Ising model on the edge-decorated honeycomb lattice, with J₁, J₂, J₃ and h

The infinite edge-decorated honeycomb lattice has sites (2,0), (0,2) of type A and (3,0), (1,1), (0,3) of type B, repeated with periods (2,2) and (−2,4), with metric R² = x² + xy + y². Each site has a spin σ = ±1, and H = Σ J σᵢσⱼ − Σ h σᵢ, counting each pair once, with couplings labelled by symmetry class.

class | R² | example | pairs per site
1 | 1 | (2,0) to (1,1), A–B | 6/5
2 | 3 | (3,0) to (1,1), B–B | 6/5
3 | 4 | (2,0) to (0,2), A–A | 3/5

Bound the ground-state energy per site, E₀, for (J₁, J₂, J₃, h) = (4, 4, 1, 2), (3, 2, 1, 4), (6, 6, 5, 11) and (3, 1, 2, 4).

With spatial averages M = ⟨σ⟩ and C = ⟨σᵢσⱼ⟩, the energy per site is E = (6/5)J₁C₁ + (6/5)J₂C₂ + (3/5)J₃C₃ − (2/5)hM_A − (3/5)hM_B. An inequality that holds in every state of a small cluster can be averaged over all the cluster's symmetry images. That makes it a linear constraint on these moments in any configuration, periodic or not. Below, a, b, c, … are the values on a cluster's sites, in order, and brackets give the classes of their pairs. Each step adds a constraint that the last optimum violates, and minimizes E again. The steps were picked from a wider search, with the final certificate known.

For (4, 4, 1, 2), E = −(4/5)M_A − (6/5)M_B + (24/5)C₁ + (24/5)C₂ + (3/5)C₃. Term by term, E ≥ −61/5 at the moments (M_A, M_B, C₁, C₂, C₃) = (1, 1, −1, −1, −1).
On the pair a (2,0), b (1,1) [types AB; in class 1], L₁ = ⟨(1−a)(1−b)⟩ = 1 − M_A − M_B + C₁ ≥ 0. It was −2 at the last optimum; now linear programming gives E ≥ −53/5 at (−1, 1, −1, −1, −1).
On (3,0), (1,1) [types BB; in class 2], L₂ = ⟨(1−a)(1−b)⟩ = 1 − 2M_B + C₂ ≥ 0. It was −2; now E ≥ −51/5 at (0, 0, −1, −1, −1).
On the triangle a (2,0), b (3,0), c (1,1) [types ABB; ab, ac in class 1; bc in 2], ⟨(a+b+c)²⟩ = 3 + 4C₁ + 2C₂ ≥ 1, as the sum is odd, so L₃ = 1 + 2C₁ + C₂ ≥ 0. It was −2; now E ≥ −31/5 at (1, 0, 0, −1, −1).
On (2,0), (0,2) [types AA; in class 3], L₄ = ⟨(1−a)(1−b)⟩ = 1 − 2M_A + C₃ ≥ 0. It was −2; now E ≥ −27/5 at (0, 0, 0, −1, −1).
On (2,−1), (3,0), (1,1) [types BBB; all pairs in class 2], (a+b+c)² ≥ 1 gives L₅ = 1 + 3C₂ ≥ 0. It was −2; now E ≥ −21/5 at (0, 1/3, −1/3, −1/3, −1).
On (2,0), (1,1), (0,2) [types ABA; ab, bc in 1; ac in 3], (a+b+c)² ≥ 1 gives L₆ = 1 + 2C₁ + C₃ ≥ 0. It was −2/3; now E ≥ −61/15 at (1/3, 1/3, −1/3, −1/3, −1/3).
On the centred triangle a (2,−1), b (2,0), c (3,0), d (1,1) [types BABB; ab, bc, bd in 1; ac, ad, cd in 2], ⟨(a+b+c+d−1)²⟩ = 5 − 2M_A − 6M_B + 6C₁ + 6C₂ ≥ 1, so L₇ = 2 − M_A − 3M_B + 3C₁ + 3C₂ ≥ 0. It was −4/3; now E ≥ −53/15 at (1/3, −1/9, −1/3, −1/3, −1/3).
The certificate is E + 53/15 = (7/5)L₃ + (1/5)L₄ + (11/15)L₅ + (2/5)L₆ + (2/5)L₇, in which no term is negative. From above, a search of periodic cells suggests σ = −1 only at (3,0), (8,0), (9,0), (4,1), (0,2), (0,3), (1,7), with periods (2,2), (−8,10) (15-site cell). Per cell 12 of 18, 12 of 18 and 6 of 9 pairs are antiparallel, which matches the optimum, so E₀ = −53/15.
Relative to the ordering energy (a uniformly random configuration’s energy minus this one’s), 53/15, the gap went 245%, 200%, 189%, 75%, 53%, 19%, 15%, 0, and dropping one constraint reopens it to 53% (L₃), 7.5% (L₄), 42% (L₅), 7.5% (L₆) or 15% (L₇). For general couplings the multipliers are (3J₁ − 3J₃ − h)/5 on L₃, h/10 on L₄, (6J₂ + 3J₃ − 3J₁ − 2h)/15 on L₅, (6J₃ − h)/10 on L₆ and h/5 on L₇. Varying h alone, the proof holds for 0 ≤ h ≤ 6. Above 6 the structure is beaten by σ = −1 only where y ≡ 1 mod 2 (5-site cell), with moments (1, −1/3, −1/3, −1/3, 1).

For (3, 2, 1, 4), E = −(8/5)M_A − (12/5)M_B + (18/5)C₁ + (12/5)C₂ + (3/5)C₃. With L₁ to L₇, E ≥ −13/5 at (1/2, 0, −1/2, 0, 0).
The certificate is E + 13/5 = (3/10)L₁ + (3/10)L₃ + (3/10)L₄ + (3/10)L₆ + (7/10)L₇. Take σ = −1 only where 4x − y ≡ 0, 2, 9, 12, 15, 22 mod 24 (20-site cell). Per cell 18 of 24, 12 of 24 and 6 of 12 pairs are antiparallel, which matches the optimum, so E₀ = −13/5.
Relative to the ordering energy, 13/5, dropping one constraint reopens the gap to 15% (L₁), 15% (L₃), 15% (L₄), 15% (L₆) or 36% (L₇). The simpler choice of σ = −1 only at (3,0), (8,0), (9,0), (4,1), (0,2), (0,3), (1,7), with periods (2,2), (−8,10) (15-site cell) has moments (1/3, −1/9, −1/3, −1/3, −1/3), so the certificate's nonzero term is L₁ = 4/9, and it lies (3/10)·(4/9) = 2/15 above the lower bound.

For (6, 6, 5, 11), E = −(22/5)M_A − (33/5)M_B + (36/5)C₁ + (36/5)C₂ + 3C₃. With L₁ to L₇, E ≥ −38/5 at (0, 1/3, 0, −1/3, −1).
The certificate is E + 38/5 = (11/10)L₄ + (1/5)L₅ + (3/10)L₆ + (11/5)L₇ + (8/5)(1 + C₃). Take σ = −1 only where x + 2y ≡ 0, 4 mod 6 (5-site cell). Per cell 3 of 6, 4 of 6 and 3 of 3 pairs are antiparallel, which matches the optimum, so E₀ = −38/5.
Relative to the ordering energy, 38/5, dropping one constraint reopens the gap to 29% (L₄), 5.3% (L₅), 2.6% (L₆) or 25% (L₇). As M_A = −(1/2)L₄ + (1/2)(1 + C₃), any configuration within ε of E₀ has −(5/11)ε ≤ M_A ≤ (5/16)ε.

For (3, 1, 2, 4), E = −(8/5)M_A − (12/5)M_B + (18/5)C₁ + (6/5)C₂ + (6/5)C₃. With L₁ to L₇, E ≥ −74/25 at (1/5, 3/5, −1/5, 1/5, −3/5).
On a (4,−4), b (3,−3), c (0,−2), d (1,−2), e (2,−2), f (6,−2), g (5,−1), k (2,0), l (4,0), m (4,1), o (−2,2), p (−1,2), r (0,2), s (4,2), t (0,3), u (0,4) [types ABABAABAABABAABA], add these lines, whose means follow the arrows:
  k − 2(a + c + f + o + s + u) − 5(e + l + r) → −26M_A
  −4(b + d + g + m + p + t) → −24M_B
  3(be + de + gl + lm + pr + rt) + 2(ab + cd + fg + ms + op + tu) → 30C₁
  3(bd + gm + pt) → 9C₂
  2(ae + ce + fl + ls + or + ru) + ek + kl + kr → 15C₃
  ad + bc + fm + gs + ot + pu − (bk + dk + gk + km + kp + kt) → 0, in a further class 4, with R² = 7
  el + er + lr − (af + co + su) → 0, in a further class 6, with R² = 12
Over 2¹⁶ states the least sum is −32, so L₈ = 32 − 26M_A − 24M_B + 30C₁ + 9C₂ + 15C₃ ≥ 0. It was −4/5; now E ≥ −44/15 at (1/6, 11/18, −2/9, 2/9, −5/9).
The certificate is E + 44/15 = (1/2)L₁ + (1/5)L₂ + (7/10)L₆ + (7/30)L₇ + (1/30)L₈. Take σ = −1 only at (0,−4), (2,−2), (−1,−1), (−4,0), (3,0), (−2,1), (7,1), (0,2), (4,2), (1,4), (2,6), (4,7), with periods (−4,8), (10,4) (40-site cell). Per cell 30 of 48, 20 of 48 and 18 of 24 pairs are antiparallel, and the moments are (1/4, 1/2, −1/4, 1/6, −1/2), so −44/15 ≤ E₀ ≤ −29/10. The gap, (1/5)·(1/6) = 1/30, comes from L₂ = 1/6. The search did not close it.
Relative to the ordering energy, 29/10, the gap went 2.1%, 1.1%, and dropping one constraint widens it to 14% (L₁), 5.2% (L₂), 46% (L₆), 11% (L₇) or 2.1% (L₈). The simpler choice of σ = −1 only where x − y ≡ 0 mod 4 (10-site cell) has moments (0, 2/3, −1/3, 1/3, −1/3), so the certificate's nonzero term is L₈ = 4, and it lies (1/30)·4 = 2/15 above the lower bound.

The searches whose results were kept took 0.9 s.